Jaynes–Cummings–Hubbard model on the edge-centred triangular lattice at filling 1

Each site of the infinite edge-centred triangular lattice (a B site divides each bond of a triangular lattice of A sites) holds any number of photons a, and one two-level atom with lowering operator σ, so that n = a†a + σ†σ counts excitations. An A site (1/4 of all) has 6 neighbours, and a B site has 2 neighbours.
H = −Σ_⟨ij⟩ K_ij + Σ u_i, with K_ij = a_i†a_j + h.c. and u = −60(a†σ + σ†a).
Bound e, the lowest energy per site at mean density ⟨n⟩ = 1.

Bounds and percentage ranges are rounded outwards (lower ends down, upper ends up). Gaps and other percentages come from the printed numbers.

Anderson's bound writes H as a sum of overlapping cluster Hamiltonians h, each at least its lowest level. A chemical potential handles the density: replacing u by v = u + 40n shifts e by 40. Each h conserves N = Σ n, so small N can be diagonalized (levels at or near the minimum are rounded down, to certified floors). For the tail of large N, h is bounded by a sum of one-site floors, since ±K_ij ≤ n_i + n_j, and a tangent to the lower polariton, −60√n, gives u ≥ −45 − 20n.
A bond, from A to B, has h = −K₁₂ + (1/6)v₁ + ½v₂. For N = 0…7 the lowest levels are 0, −10.047, −13.4582, −11.29, −8.211, −4.644, −0.755, 3.37. For whole n the floor is (7/3)n − 7.5 ≥ 2.3n − 7.5 on A and 9n − 22.5 ≥ 2.3n − 22.5 on B, so h ≥ 2.3N − 30, which is at least −11.6 from N = 8 on. So e ≥ −40 + 3/2 × (−13.4582) ≥ −60.188.

Trial states bound e from above. The best Gutzwiller product of one-site states that was found has n = 1. On-site energy −60 and hopping 0 give e ≤ −60.000. Products of clusters of 2 and 1 sites, holding 1/6 of the bonds, give −60.010. Those of 4 sites, holding 1/2 of the bonds, give −60.031. A pair gas starts from n = 1 everywhere, each site in its lowest state, with energy −60. Exciting a bond to the normalized first-order correction to its two sites costs Δ = 600/17, with matrix element τ = 1.213. Let ψ be the square root of a distribution that excites disjoint bonds with weight y² each, y = 0.034. As ψ ≥ 0 and no off-diagonal element of H is positive, other hops can be dropped, and a bond that is excited with probability w adds at most w(Δ − 2τ/y). The monomer–dimer recursion gives w ≥ 0.001146. With 3/2 bonds per site that adds at most −0.061, so e ≤ −60.061.

In the table, a cluster's bonds first have equal weights within a class, each with its share of its ends. Then each u, n and bond gets its own weight. The chemical potential is optimized for every entry. Sectors up to the listed N are certified one by one, on symmetric states, which hold the lowest level by Perron–Frobenius. An asterisk means that the tail's floor is reached, so a higher N could do better. Gaps from the reweighted bounds to −60.061 are relative to T = 0.123, the size of the retained hopping energy in the pair gas.
clusters | sites | N ≤ | states in the largest sector | e ≥ (equal) | e ≥ (reweighted) | gap | seconds
bonds | 2 | 18 | 72 | −60.187 | −60.187 | 102% | 0.07
pairs of adjacent bonds | 3, 3 | 26 | 1379 | −60.130 | −60.104* | 35% | 4

For the pairs of adjacent bonds, leaving the weights of n, of u or of the bonds unoptimized gives −60.125, −60.127 or −60.119. With all weights free, also making equivalent sites agree on every P(n) up to n = 4 gives −60.103. Thus −60.103 ≤ e ≤ −60.061, and the Gutzwiller bound is too high by 49% to 84% of T.

With the hopping scaled by s, using reweighted pairs of adjacent bonds (the Gutzwiller bound stays at −60):
s | e ≥
1/4 | −60.007
1/2 | −60.026
3/4 | −60.058
5/4 | −60.166 (limited by the tail)
3/2 | −60.242 (limited by the tail)
2 | −60.444 (limited by the tail)
As e is concave in s, the true hopping energy at s = 1 is at least (−60.242 + 60.061)/0.5 = −0.362 and at most (−60.061 + 60.007)/0.75 = −0.072.